Weighted clusters for the spin-1 bilinear-biquadratic model on a six-coordinated tetragonal net, J = (0.3, 1), b = −0.5

Spins 1 sit on an infinite six-coordinated tetragonal net. Its 3D cell has four sites (A1 to A4), and A2(−1,1,1) is A2 shifted by (−1,1,1) cells. Each cell's twelve bonds form two symmetry classes:
class 1, J₁ = 0.3: A1–A2, A1–A2(−1,1,1), A1–A3, A1–A3(0,−1,0), A2–A4, A2–A4(0,−1,0), A3–A4, A3–A4(−1,1,1) (making sheets)
class 2, J₂ = 1: A1–A2(0,0,1), A1–A3(0,0,1), A2–A4(−1,0,0), A3–A4(−1,0,0) (making squares)
H = Σ J [Sᵢ·Sⱼ + b (Sᵢ·Sⱼ)²] counts each bond once, with b = −0.5 and ħ = 1. Bound the ground-state energy per site, e.

Bounds are rounded outwards (lower ones down, upper ones up). Gaps and percentages come from the printed numbers.

Let c₁, c₂ be the means of ⟨S·S⟩ over each class and q₁, q₂ those of ⟨(S·S)²⟩ over each class. Then e = 0.6 c₁ + c₂ − 0.3 q₁ − 0.5 q₂. One bond has S·S = −2, −1, 1 at total spin 0, 1, 2, with levels −1.2, −0.45, 0.15 in class 1; −4, −1.5, 0.5 in class 2. Term by term, e ≥ −2 × 1.2 − 4 = −6.4000.

Any state bounds e from above. These repeat a unit along the given cell vectors, perhaps with commuting or disjoint gates on top, so that interval arithmetic can evaluate them on the infinite lattice.
optimized unit | repeated by | e ≤
four unentangled spins | (1,0,0) (0,1,0) (0,0,1) | −3.2 + 10⁻⁶
one 8-site cluster | (1,0,1) (1,−1,−1) (0,1,0) | −3.5672
one 8-site cluster joined by two 3-site and one 2-site gate | (1,0,0) (1,−1,−2) (0,1,0) | −3.5824

For Anderson's cluster bound, spread one cell's total couplings, 2.4 for c₁, 4 for c₂, −1.2 for q₁ and −2 for q₂, over the matching terms in a cluster, to make an operator W. Averaged over its symmetry copies, ⟨W⟩ = 4e in the ground state, so e ≥ λ/4 for its lowest eigenvalue λ. The weights can be tuned, and other terms added with weights that cancel over equivalent places, since neither changes that average. These are six of 46 clusters tried with tuned weights, each the best trade-off of bound and simplicity in its size range, except V, picked as a weaker contrast:
I, A1 with two of its six neighbours and one further site: A1, A2(0,0,1), A3(0,0,1), A4(0,0,1)
II, A1 with four of its six neighbours: A1, A2(0,0,1), A3(0,0,1), A2, A3
III, a square with three of its 14 neighbours: A1, A2, A1(0,0,−1), A3, A4(−1,0,0), A4(0,−1,0), A4(−1,1,1)
IV, A1 with its six neighbours and one further site: A1, A2(0,0,1), A3(0,0,1), A4(−1,0,1), A3(0,−1,0), A2(−1,1,1), A2, A3
V, a class-2 square with four of its twelve neighbours: A1, A2(0,0,1), A4(−1,0,1), A3(0,0,1), A1(0,0,1), A3(0,−1,0), A4(0,0,1), A2(−1,1,1)
VI, a class-1 square with six of its 14 neighbours: A1, A2, A4, A3, A1(0,0,−1), A4(−1,0,0), A1(0,1,0), A4(0,−1,0), A1(1,−1,−1), A4(−1,1,1)

The table has certified lower bounds on e, with the number of free weights in brackets. The gap is from a row's best bound to the best trial state's energy, relative to 2.5157, that state's depth below the infinite-temperature energy −16/15.
cluster | sites | bonds by class | equal weights | tuned weights | added pair terms | added four-site terms | gap | seconds
I | 4 | 2+2 | −4.6331 | none free | none free | none free | 42% | <0.1
II | 5 | 2+2 | −3.9311 | none free | −3.9275 (2) | none free | 14% | 0.1
III | 7 | 4+4 | −3.8788 | −3.8777 (4) | −3.8620 (6) | none free | 11% | 0.3
IV | 8 | 6+4 | −3.8198 | −3.7922 (6) | −3.7885 (10) | −3.7883 (18) | 8.2% | 2
V | 8 | 8+4 | −3.8999 | none free | none free | none free | 13% | 0.1
VI | 10 | 8+4 | −3.7784 | −3.7770 (2) | −3.7643 (6) | not run | 7.2% | 13
On VI, tuned weights close 0.71% of the gap from −3.7784 and added pair terms 6.5%. The 7 sites of III beat the 8 of V by 0.0379.

Number the sites of IV from 1 to 8. Each row's terms share its weight evenly.
for | terms | equal weight | mean in a ground state of that W | tuned weight
c₁ | 1–5, 1–6 | 0.8 | −1.021 | 1.3
c₁ | 1–7, 1–8 | 0.8 | −0.953 | 1.2
c₁ | 4–5, 4–6 | 0.8 | −1.002 | −0.1
c₂ | 1–2, 1–3 | 2 | −1.301 | 3.5
c₂ | 2–4, 3–4 | 2 | −1.367 | 0.5
q₁ | 1–5, 1–6 | −0.4 | 2.079 | −0.5
q₁ | 1–7, 1–8 | −0.4 | 2.013 | −0.6
q₁ | 4–5, 4–6 | −0.4 | 2.072 | −0.1
q₂ | 1–2, 1–3 | −1 | 2.492 | −1.4
q₂ | 2–4, 3–4 | −1 | 2.607 | −0.6
Equal weights let c₂ be −1.367 on 2–4 but −1.301 on the equivalent 1–2. Tuning gives these two terms the weights 0.25 and 1.8, and both means become −1.344 in a mixture of the tuned W's lowest states. For total Sᶻ = 2, 3, 4, 5, 6, W's lowest levels are −15.1690, −15.1690, −15.1690, −13.9438, −13.3796, and no other sector goes below the least of them. With these rounded weights, interval Cholesky factorization proves W ≥ −15.1691, so e ≥ −3.7923. The table's −3.7922 comes from a separate certificate, with the weights tuned to seven decimals.

That optimum still tells apart operators that the lattice makes equivalent. Added terms equalize the set below, the best of up to four tried, using two of the four further free weights.
added terms | mean beforehand | weight
(S·S)² on 1–4 | 1.038 | 1.09
(S·S)² on 2–3 | 1.035 | −0.67
(S·S)² on 7–8 | 1.002 | −0.42
The ten earlier weights are now 1.22, 1.34, −0.16, 3.55, 0.45, −0.56, −0.49, −0.15, −1.41, −0.59. With this rounding, W ≥ −15.1563, so e ≥ −3.7891, a gain of 0.0032. The table's −3.7885 comes from a separate certificate, with all ten free weights tuned to seven decimals.

The best lower bound is the table's entry for VI with added pair terms, whose certificate isn't printed. So −3.7643 ≤ e ≤ −3.5824, which is 0.3824 to 0.5643 below the unentangled state's −3.2.
uncertified mean | optimum of cluster VI | best trial state | difference × coefficient in e
c₁ | −0.9158 | −0.7971 | 0.0712
c₂ | −1.3482 | −1.3121 | 0.0361
q₁ | 1.9622 | 1.8361 | 0.0378
q₂ | 2.5558 | 2.4827 | 0.0366
The last column adds up to 0.1817, which differs from cluster VI's gap of 0.1819 owing to rounding.

Retuning cluster IV, without added terms, at other values of b gives these bounds, beside its uncertified means:
b | e ≥ | c₁ | c₂ | q₁ | q₂
−1.1 | −6.0769 | −0.87 | −1.33 | 1.98 | 2.66
−0.9 | −5.3101 | −0.89 | −1.33 | 1.98 | 2.63
−0.7 | −4.5481 | −0.92 | −1.34 | 1.99 | 2.60
−0.3 | −3.0443 | −0.97 | −1.35 | 2.00 | 2.51
−0.1 | −2.3071 | −1.00 | −1.34 | 2.01 | 2.45
0.3 | −0.8814 | −1.02 | −1.31 | 1.98 | 2.26
Used as a trial state at another b, the original ground state has energy e + (0.6 q₁ + q₂)(b + 0.5), which can't be below that row's bound. Since e ≤ −3.5824, b = 0.3 gives 0.6 q₁ + q₂ ≥ (−0.8814 + 3.5824)/0.8 ≥ 3.376 and b = −1.1 gives 0.6 q₁ + q₂ ≤ (−6.0769 + 3.5824)/(−0.6) ≤ 4.158.